Seven strictly correlated electrons in a harmonic dot

In the continuous plane, seven electrons have the angle-averaged density ρ of oscillator orbitals of unit length. By radial nodes and angular momentum, the occupations are 1 in (0, 0), 2 in (0, 1), 1 in (1, 0), 2 in (0, 2) and 1 in (1, 1). Pairs at distance d repel with w = 1/d − 1/√(d² + 4). V is the least mean repulsion of any plan, a joint distribution of the 7 positions with density ρ.

Bounds on V are rounded outwards (lower ones down, upper ones up), and percentages come from the printed numbers unless stated otherwise.

A first bound uses only ∫r²ρ = 1·1 + 2·2 + 1·3 + 2·3 + 1·4 = 18. As Σ_{i<j} d² = 7Σ|r_i|² − |Σr_i|², the mean d² of the 21 pairs is at most (1/3)·18 = 6, and since w is falling and convex in d², V is at least 21 times w at that d²: V ≥ 1.93.

Upper bounds. The mean number N(r) within r is 1, 2, … at r = 0.717, 1.04, 1.32, 1.58, 1.85, 2.19. Cut ρ into 1400 thin annuli of equal weight, deal them into 200 equally likely configurations, optimize each one's angles and rotate it at random. Placing electrons at N(r) = t, 1 + t, 2 + t, … for 0 < t < 1 gives V ≤ 3.3719, the zigzag t, 2 − t, 2 + t, 4 − t, 4 + t, … gives 3.3253, and annealing the deal gives 3.3086 (5 s).

Lower bounds. Suppose w ≥ g = u(r) + u(r′) + Σ_{l≤L} K_l(r, r′) cos lθ at all radii and mutual angles θ, where each kernel K_l is positive semidefinite. Summed over all pairs and self-pairs, its term is a sum of squared multipole moments, which average at least those of ρ (zero for l > 0). So V ≥ 6∫ρu + ½∬ρρK₀ − ½Σ∫ρK_l(r, r). A semidefinite program finds g in 18 radial splines, and interval arithmetic checks it everywhere, lowering it slightly where needed. Gaps to the best plan are relative to its repulsion:
L | unknowns | V ≥ | gap | time | g at r = r′ = 1.5
0 | 171 | 1.7986 | 46% | 5 s | 0.0560
1 | 342 | 2.8176 | 15% | 7 s | 0.1243 + 0.1008 cos θ
2 | 513 | 3.1940 | 3.5% | 8 s | 0.1803 + 0.1810 cos θ + 0.0567 cos 2θ
3 | 684 | 3.2925 | 0.49% | 9 s | 0.2157 + 0.2336 cos θ + 0.0941 cos 2θ + 0.0246 cos 3θ
4 | 855 | 3.2999 | 0.26% | 13 s | 0.2288 + 0.2536 cos θ + 0.1098 cos 2θ + 0.0350 cos 3θ + 0.0059 cos 4θ
6 | 1197 | 3.3004 | 0.25% | 13 s | 0.2287 + 0.2542 cos θ + 0.1104 cos 2θ + 0.0349 cos 3θ + 0.0055 cos 4θ + 0.0001 cos 6θ
Terms of g under 0.00005 in size are left out.

So 3.3004 ≤ V ≤ 3.3086. What follows is uncertified. In the best plan, multipole fluctuations account for 3% of the unrounded gap (l = 0), 19% (l = 1), 10% (l = 2), 11% (l = 4), 2% (l = 5) and 2% (l = 6). The rest is any other l, w − g on the plan's pairs, and discretization.

The bound's derivative approximates the Kantorovich potential v = δV/δρ; a trap −v would balance the repulsion. The last three columns are averages over the best plan, for an electron at r and for the count within r:
r | N(r) | ρ | v − v(2.7) | outward force | distance to nearest neighbour | count's variance
0.32 | 0.20 | 0.63 | 1.54 | 0.31 | 1.4 | 0.16
0.55 | 0.60 | 0.62 | 1.45 | 0.47 | 1.3 | 0.24
0.81 | 1.26 | 0.57 | 1.30 | 0.70 | 1.3 | 0.19
1 | 1.85 | 0.53 | 1.16 | 0.81 | 1.4 | 0.45
1.2 | 2.54 | 0.48 | 0.990 | 0.85 | 1.4 | 0.41
1.4 | 3.29 | 0.43 | 0.817 | 0.88 | 1.4 | 0.21
1.5 | 3.68 | 0.41 | 0.732 | 0.85 | 1.4 | 0.38
1.7 | 4.44 | 0.35 | 0.571 | 0.76 | 1.5 | 0.46
1.9 | 5.16 | 0.28 | 0.424 | 0.68 | 1.5 | 0.60
2.1 | 5.77 | 0.21 | 0.294 | 0.61 | 1.7 | 0.18
2.4 | 6.43 | 0.11 | 0.130 | 0.49 | 1.7 | 0.25
2.7 | 6.78 | 0.046 | 0 | 0.39 | 2.0 | 0.17

How closely the rounded series for g follow w at r = r′ = 1.5:
θ | w | L = 1 | L = 2 | L = 4 | L = 6
15° | 2.0631 | 0.2217 | 0.4042 | 0.5965 | 0.5973
30° | 0.8218 | 0.2116 | 0.3654 | 0.5004 | 0.5012
45° | 0.4374 | 0.1956 | 0.3083 | 0.3775 | 0.3783
60° | 0.2667 | 0.1747 | 0.2425 | 0.2628 | 0.2631
75° | 0.1783 | 0.1504 | 0.1780 | 0.1775 | 0.1770
90° | 0.1284 | 0.1243 | 0.1236 | 0.1249 | 0.1237
105° | 0.0985 | 0.0982 | 0.0844 | 0.0958 | 0.0947
120° | 0.0799 | 0.0739 | 0.0615 | 0.0792 | 0.0787
150° | 0.0611 | 0.0370 | 0.0519 | 0.0611 | 0.0609
180° | 0.0560 | 0.0235 | 0.0560 | 0.0559 | 0.0556

Each program's dual is a relaxed pair distribution. In any plan 7 + 2⟨Σ_{i<j} cos lθ⟩ is a mean square, but these distributions need to keep it nonnegative only for l ≤ L:
l | L = 1 | L = 2 | L = 4 | L = 6 | plan
1 | 0.3 | 0.4 | 0.1 | 0.1 | 0.1
2 | −28 | 1.5 | 2.0 | 2.0 | 2.3
3 | 23 | −20 | 0.6 | 0.6 | 0.3
4 | 33 | 31 | 0.9 | 1.0 | 2.8
5 | −14 | 8 | 14 | 15 | 16
6 | −6 | 21 | 10 | 12 | 11

Some of the plan's configurations, as radii and angles from the outermost, with their repulsion before rounding:
2.9 at 0°, 1.7 at 179°, 1.5 at 248°, 1.5 at 110°, 1.2 at 317°, 1.2 at 40°, 0.23 at 183°: repulsion 3.33
2.5 at 0°, 1.9 at 177°, 1.7 at 247°, 1.5 at 109°, 1.1 at 313°, 1.0 at 41°, 0.39 at 185°: repulsion 3.34
2.5 at 0°, 1.9 at 151°, 1.9 at 226°, 1.4 at 85°, 1.3 at 291°, 0.81 at 12°, 0.50 at 186°: repulsion 3.30
2.4 at 0°, 2.0 at 144°, 1.9 at 222°, 1.3 at 80°, 1.3 at 285°, 0.74 at 4°, 0.60 at 180°: repulsion 3.27
2.2 at 0°, 2.2 at 164°, 2.0 at 242°, 1.4 at 102°, 1.1 at 301°, 0.79 at 34°, 0.68 at 194°: repulsion 3.28